Bounds on the spin states of a dimer of face-sharing t₂g ions with 10 electrons

The cluster has six orbitals and 10 electrons, with model parameters in eV:
- ions A and B: orbitals a, e and e′ at ε = 0, with e and e′ raised by 0.5; U = 1.5, J = 0.3
Each atom has Σ εᵢnᵢ + U Σ nᵢ↑nᵢ↓, plus Kanamori's (U − 5J/2)nᵢnⱼ − 2J Sᵢ·Sⱼ + J(c†ᵢ↑c†ᵢ↓cⱼ↓cⱼ↑ + h.c.) for each pair of its orbitals. The hopping −t Σσ (c†ᵢσ cⱼσ + h.c.) has t = 1.4 for A(a)–B(a); t = −0.35 for A(e)–B(e) and A(e′)–B(e′).

E(S) is this finite model's lowest energy with total spin S, measured from 21 eV, the rounded minimum without hopping. Which spin is lowest, and how much of the Hilbert space does a proof need?

Bounds are rounded outwards (lower ones down, upper ones up, after a tiny safety margin that can shift even round values). Unless stated otherwise, differences and percentages come from the printed numbers.

Write n(s) for an atom with n electrons and spin s. The atomic multiplets used below are
- A and B: 4(1) at 6.6; 4(0) at 6.7, 7.1 and 8.2; 5(1/2) at 10.5 and 11; 6(0) at 15.5

Sort the states of spin S into classes by the multiplet on each atom, merging classes that differ by a symmetry of the bond pattern. If a state's parts have lengths xₖ, then ⟨H⟩ ≥ Σ fₖxₖ² − 2Σ τₖₗxₖxₗ, where fₖ is class k's atomic energy and τₖₗ, for l < k, is the norm of the hopping between two classes. So this comparison matrix's lowest eigenvalue bounds E(S) from below. H also conserves the parity of the electron count in each of {A(a), B(a)}, {A(e), B(e)} and {A(e′), B(e′)}, so each parity sector can have its own matrix, and E(S) is at least the least of their bounds. Numerically a lowest state lies in (even, even, even) for S = 0 and (odd, odd, even) for S = 1. There the matrix has five classes for S = 0 and two classes for S = 1.

class | A B | f | τ to earlier rows, S = 0 | τ to earlier rows, S = 1 | x² at the bound, S = 0 | true weight
1 | 5(1/2) 5(1/2) | 0 | – | no such state | 0.115 | 0.004
2 | 5(1/2) 5(1/2) | 0.5 | no such state | – | – | –
3 | 5(1/2) 5(1/2) | 1 | – | no such state | 0.512 | 0.615
4 | 6(0) 4(1) | 1.1 | no such state | 1.75 to 2 | – | –
5 | 6(0) 4(0) | 1.2 | 0.700 to 1 | no such state | 0.009 | <10⁻⁵
6 | 6(0) 4(0) | 1.6 | 0.633 to 1, 1.19 to 3 | no such state | 0.136 | 0.123
7 | 6(0) 4(0) | 2.7 | 0.298 to 1, 2.53 to 3 | no such state | 0.228 | 0.258

With their entries unrounded, the matrices' lowest eigenvalues are at least −1.305 and −0.976. Next, keep all states below a cut in f. Alone they give an upper bound. Keeping their coupling to the rest, whose own block is replaced by floors from its comparison matrix, gives a lower bound. For S = 0 the cut keeps 8 of 21 states. The last row is a verified diagonalization, and the others took 0.04 s in all.

method | E(0) | E(1)
classes by charge alone | ≥ −2.264 | ≥ −1.476
classes by multiplet | ≥ −1.305 | ≥ −0.976
classes by multiplet and parity | ≥ −1.305 | ≥ −0.976
cut at 1 eV | [−1.305, 0.001] | [−0.976, −0.461]
all states | [−1.1750, −1.1749] | [−0.9756, −0.9755]

For S = 0 the multiplet bound in the sector shown misses the last row's upper end by 0.1301 eV, or 11% of |E(0)|, which measures the gain from hopping. Making the true state's couplings between classes all negative accounts for 85% of the unrounded slack; that part is interference around loops of classes. The ground state is a singlet, and the triplet is 199.3 to 199.5 meV higher. Given its upper bound, the rows down to classes by multiplet already exclude the other spin shown.

With every hopping scaled, the bound by multiplet and parity and a numerical eigenvector give these brackets.

factor | E(0) | E(1) | width/|E(0)|
0.25 | [−0.045, −0.024] | [−0.04732, −0.04731] | 88%
0.5 | [−0.212, −0.094] | [−0.16098, −0.16097] | 126%
1.5 | [−2.675, −2.535] | [−1.84209, −1.84208] | 5.5%
2 | [−4.076, −3.914] | [−2.71284, −2.71283] | 4.1%